Ising model on the breathing pyrochlore lattice: how to share the energy among clusters

The infinite breathing pyrochlore lattice has sites (0,0,0), (2,2,0), (2,0,2), (0,2,2), repeated with periods (5,5,0), (5,0,5) and (0,5,5), with metric R² = x² + y² + z². Each site has a spin σ = ±1, and H = Σ J σᵢσⱼ, counting each pair once, with couplings labelled by symmetry class.

class | R² | example | pairs per site
1 | 8 | (0,0,0) to (2,2,0) | 3/2
2 | 18 | (−3,−3,0) to (0,0,0) | 3/2
3 | 38 | (0,0,0) to (5,−3,2) | 6
4 | 50 | (0,0,0) to (−5,5,0) | 3

Bound the ground-state energy per site, E₀, for (J₁, J₂, J₃, J₄) = (6, 3, 6, −5), (8, 1, 1, 1) and (8, 2, 1, 1).

With spatial averages C = ⟨σᵢσⱼ⟩, the energy per site is E = (3/2)J₁C₁ + (3/2)J₂C₂ + 6J₃C₃ + 3J₄C₄. If a cluster's energy ε averages to E over its symmetry images, then E₀ ≥ min ε. Equal shares divide each coefficient by the number of such terms in the cluster. Optimized shares, from a linear program, move weight between terms that are congruent under the lattice's symmetries. Consistent marginals also allow differences of congruent products that are not in H, which average to zero too. Every bound is checked exactly on all states. The clusters need not be nested, and a site's letter also stands for its value.

sites | cluster | terms in C₁, C₂, C₃, C₄ | states up to symmetry
6 | a (0,−3,−3), b (5,2,−3), c (0,0,0), d (2,2,0), e (5,−3,2), f (2,0,2) | 3, 3, 6, 3 | 20
7 | a (0,−3,−3), b (−3,0,−3), c (−5,2,−3), d (−3,−3,0), e (0,0,0), f (−5,−3,2), g (0,2,2) | 3, 6, 6, 3 | 40
8 | a (0,−3,−3), b (−3,0,−3), c (−3,−3,0), d (0,0,0), e (−3,−5,2), f (−5,−3,2), g (2,0,2), k (0,2,2) | 6, 6, 8, 2 | 84
12 | a (−3,0,−3), b (−5,2,−3), c (−3,−3,0), d (0,0,0), e (−8,2,0), f (−5,5,0), g (−5,−3,2), k (−8,0,2), l (0,2,2), m (−3,5,2), o (−5,0,5), p (−3,2,5) | 6, 12, 24, 12 | 218

The 6-site cluster can be checked by hand. The table below lists its states up to symmetry and a flip of all spins, with their sums of the terms in C₁, C₂, C₃, C₄, and their energies.
For (6, 3, 6, −5), equal shares for (C₁, C₂, C₃, C₄) are (3, 3/2, 6, −5), which gives ε₁ ≥ −93/2.
For (8, 1, 1, 1), equal shares are (4, 1/2, 1, 1), which gives ε₂ ≥ −13/2.
For (8, 2, 1, 1), equal shares are (4, 1, 1, 1), which gives ε₃ ≥ −6.

abcdef | sums of its terms | 2ε₁ | 2ε₂ | ε₃
++++++ | 3, 3, 6, 3 | 69 | 45 | 24
+++++− | −1, 1, 2, 3 | −9 | 3 | 2
++++−+ | 3, 1, 2, −1 | 55 | 27 | 14
++++−− | −1, 3, −2, −1 | −11 | −11 | −4
+++−+− | −1, −1, −2, 3 | −63 | −7 | −4
+++−−+ | −1, −1, 2, −1 | 25 | −7 | −4
+++−−− | −1, 1, −2, −1 | −17 | −13 | −6
++−−+− | 3, −3, −6, 3 | −93 | 15 | 6
++−−−+ | −1, −3, 2, −1 | 19 | −9 | −6
++−−−− | 3, −1, −2, −1 | 1 | 17 | 8

For (6, 3, 6, −5), take σ = −1 only where x ≡ 0 mod 5 (4-site cell). Its moments (C₁, C₂, C₃, C₄) are (−1/3, −1/3, −1/3, 1), so E₀ ≤ −63/2. The table gives a lowest state of each cluster under equal shares, and its lower bounds. Gaps, in brackets, are relative to the ordering energy (a uniformly random configuration’s energy minus this one’s), 63/2. Consistent marginals gain nothing over optimized shares on these clusters. An entry “same” repeats the bound to its left.

sites | lowest state | equal | optimized
6 | ++−−+− | −93/2 (48%) | same
7 | +−+−−++ | −60 (90%) | −111/2 (76%)
8 | ++++−−−− | −99/2 (57%) | −63/2
12 | ++−−−−++++−− | −63/2 | same

So E₀ = −63/2. On 7 sites equal shares pick +−+−−++, which, averaged over the cluster's symmetries, gives ⟨ab⟩ = −1 but ⟨bd⟩ = 1, although these are congruent.

For (8, 1, 1, 1), take σ = −1 only where y ≡ 0, 7 mod 10 (8-site cell). Its moments are (−1/3, 1, −1/3, −1/3), so E₀ ≤ −11/2. Gaps, in brackets, are relative to the ordering energy, 11/2. Consistent marginals gain nothing over optimized shares on these clusters.

sites | lowest state | equal | optimized
6 | +++−−− | −13/2 (18%) | same
7 | +−+−−++ | −15 (173%) | −27/2 (145%)
8 | ++−−+−−+ | −15/2 (36%) | −41/6 (24%)
12 | +−++++−−−−+− | −25/2 (127%) | same

So −13/2 ≤ E₀ ≤ −11/2.

For (8, 2, 1, 1), take σ = −1 only at (0,−3,−3), (2,5,−3), (0,0,0), (−8,2,0), (5,5,0), (−3,7,0), (−8,0,2), (0,2,2), with periods (5,0,5), (5,10,−5), (−5,10,5) (16-site cell). Its moments are (−1/3, −1/3, 0, −1/3), so E₀ ≤ −6. Gaps, in brackets, are relative to the ordering energy, 6. Consistent marginals gain nothing over optimized shares on these clusters.

sites | lowest state | equal | optimized
6 | +++−−− | −6 | same
7 | +−+−−++ | −15 (150%) | −12 (100%)
8 | ++−−+−−+ | −8 (33%) | −20/3 (11%)
12 | +−++++−−−−+− | −12 (100%) | same

So E₀ = −6.

The linear programs for the two largest clusters took 0.07 s on 8 sites and 0.08 s on 12 sites.